Rn⁵²⁺ with a weaker or stronger exclusion principle

Rn⁵²⁺ (selenium-like radon) has 34 electrons and a fixed nucleus, with H = Σᵢ(−½∇ᵢ² − 86/rᵢ) + W (continuum, nonrelativistic, atomic units), where W sums 1/rᵢⱼ over 561 pairs. Suppose that the electrons were fermions with g spin states: g = 2 is the real case, and g = 34 has the same lowest energy as bosons. Bound the lowest energy E(g) for g = 1, 2, 4, 5, 8 and 34.

Bounds on energies and on their ratios are rounded outwards (lower ones down, upper ones up). Gaps and percentages come from the printed numbers.

Without W, shell n holds gn² particles at −3698/n²:

g | shell populations | Σ 1/(2n²) | E(g) ≥
1 | 1, 4, 9, 16, 4 | 52/25 | −15384
2 | 2, 8, 18, 6 | 51/16 | −23575
4 | 4, 16, 14 | 43/9 | −35337
5 | 5, 20, 9 | 11/2 | −40678
8 | 8, 26 | 29/4 | −53621
34 | 34 | 17 | −125732

Smearing the 34 electrons to Gaussians of width s lowers their repulsion, and their difference from a screening charge (charges q shaped like exp(−r²/a²)) has a positive Coulomb energy. Dropping that square gives Onsager's inequality W ≥ Σᵢu(rᵢ) − D, with u(r) = maxₛ[Σq erf(r/√(a² + s²))/r − 1/(√(2π)s)] and D = ΣΣqq′/√(π(a² + a′²)). That leaves independent electrons, whose lowest levels we add up. This holds for every g, with g(2l + 1) places in each level of −½∇² − 86/r + u.

For g = 1, (q, a) = (1.9, 0.028), (5.9, 0.079), (16.4, 0.2), (9.8, 0.41) gives D ≤ 2294.86 and, per electron, the lower bounds 1s −3462.38, 2s −731.00, 2p³ −722.01, 3s −267.08, 3p³ −261.82, 3d⁵ −251.49, 4s −128.56, 4p³ −125.66, 4d⁵ −120.07, 4f⁷ −112.31, 5s −74.76, 5p³ −73.20, so E(1) ≥ −10855.82 − 2294.86 ≥ −13151. Hartree–Fock for 1s 2s 2p³ 3s 3p³ 3d⁵ 4s 4p³ 4d⁵ 4f⁷ 5s 5p³ gives E(1) ≤ −13027.

For g = 2, (q, a) = (1.7, 0.017), (5.4, 0.047), (16.7, 0.12), (10.2, 0.28) gives D ≤ 3571.51 (the unrounded sum of self-energies near 67.8, 248, 927, 148 and cross terms near 207, 264, 69.8, 790, 219, 631) and, per electron, the lower bounds 1s² −3340.80, 2s² −661.46, 2p⁶ −644.07, 3s² −236.81, 3p⁶ −228.49, 3d¹⁰ −212.88, 4s² −117.18, 4p⁴ −113.40, so E(2) ≥ −16530.26 − 3571.51 ≥ −20102. Hartree–Fock for [Ar] 3d¹⁰ 4s² 4p⁴ gives E(2) ≤ −19841.

For g = 4, (q, a) = (2.7, 0.013), (8.8, 0.042), (7.5, 0.075), (15, 0.17) gives D ≤ 5364.68 and, per electron, the lower bounds 1s⁴ −3175.42, 2s⁴ −595.73, 2p¹² −566.04, 3s⁴ −216.17, 3p¹⁰ −205.43, so E(4) ≥ −24796.06 − 5364.68 ≥ −30161. Hartree–Fock for 1s⁴ 2s⁴ 2p¹² 3s⁴ 3p¹⁰ gives E(4) ≤ −29683.

For g = 5, (q, a) = (2.2, 0.011), (3.7, 0.025), (16.3, 0.059), (11.6, 0.16) gives D ≤ 6328.28 and, per electron, the lower bounds 1s⁵ −3105.61, 2s⁵ −567.91, 2p¹⁵ −533.37, 3s⁵ −209.52, 3p⁴ −197.88, so E(5) ≥ −28207.27 − 6328.28 ≥ −34536. Hartree–Fock for 1s⁵ 2s⁵ 2p¹⁵ 3s⁵ 3p⁴ gives E(5) ≤ −33950.

For g = 8, (q, a) = (2.7, 0.0097), (4.6, 0.019), (17.8, 0.056), (8.9, 0.095) gives D ≤ 8889.18 and, per electron, the lower bounds 1s⁸ −2940.78, 2s⁸ −512.27, 2p¹⁸ −469.10, so E(8) ≥ −36068.20 − 8889.18 ≥ −44958. Hartree–Fock for 1s⁸ 2s⁸ 2p¹⁸ gives E(8) ≤ −44096.

For g = 34, (q, a) = (4.2, 0.0071), (18.4, 0.015), (11.3, 0.029) gives D ≤ 25986.10 (the unrounded sum of self-energies near 991, 9004, 1757 and cross terms near 5255, 1794, 7186) and, per electron, the lower bounds 1s³⁴ −2189.47, so E(34) ≥ −74441.98 − 25986.10 ≥ −100429. Hartree–Fock for 1s³⁴ gives E(34) ≤ −97642. By hand, 34 copies of exp(−ζr) with ζ = 86 − 5 × 33/16 = 75.6875 give −34ζ²/2 ≤ −97386.

Each gap, split by evaluating the steps in the determinant, against its exchange and self-interaction energy X (uncertified):

g | gap | gap/upper bound's size | smearing loss | dropped square | the rest | X | gap/X
1 | 124 | 0.95% | 46 | 76 | 2 | 222 | 0.56
2 | 261 | 1.3% | 115 | 143 | 3 | 278 | 0.94
4 | 478 | 1.6% | 217 | 258 | 3 | 343 | 1.4
5 | 586 | 1.7% | 266 | 316 | 4 | 376 | 1.6
8 | 862 | 2.0% | 385 | 471 | 6 | 454 | 1.9
34 | 2787 | 2.9% | 1143 | 1623 | 21 | 788 | 3.5

Thomas–Fermi theory would make E proportional to g^(2/3), which ratios of the bounds can test.

g | (g/2)^(2/3) | E(g)/E(2), certified | that scaling is
1 | 0.630 | 0.648 to 0.663 | too small
4 | 1.587 | 1.476 to 1.521 | too large
5 | 1.842 | 1.688 to 1.741 | too large
8 | 2.520 | 2.193 to 2.266 | too large
34 | 6.611 | 4.857 to 5.062 | too large

So the exclusion principle costs Rn⁵²⁺ between 77540 and 80588 hartree.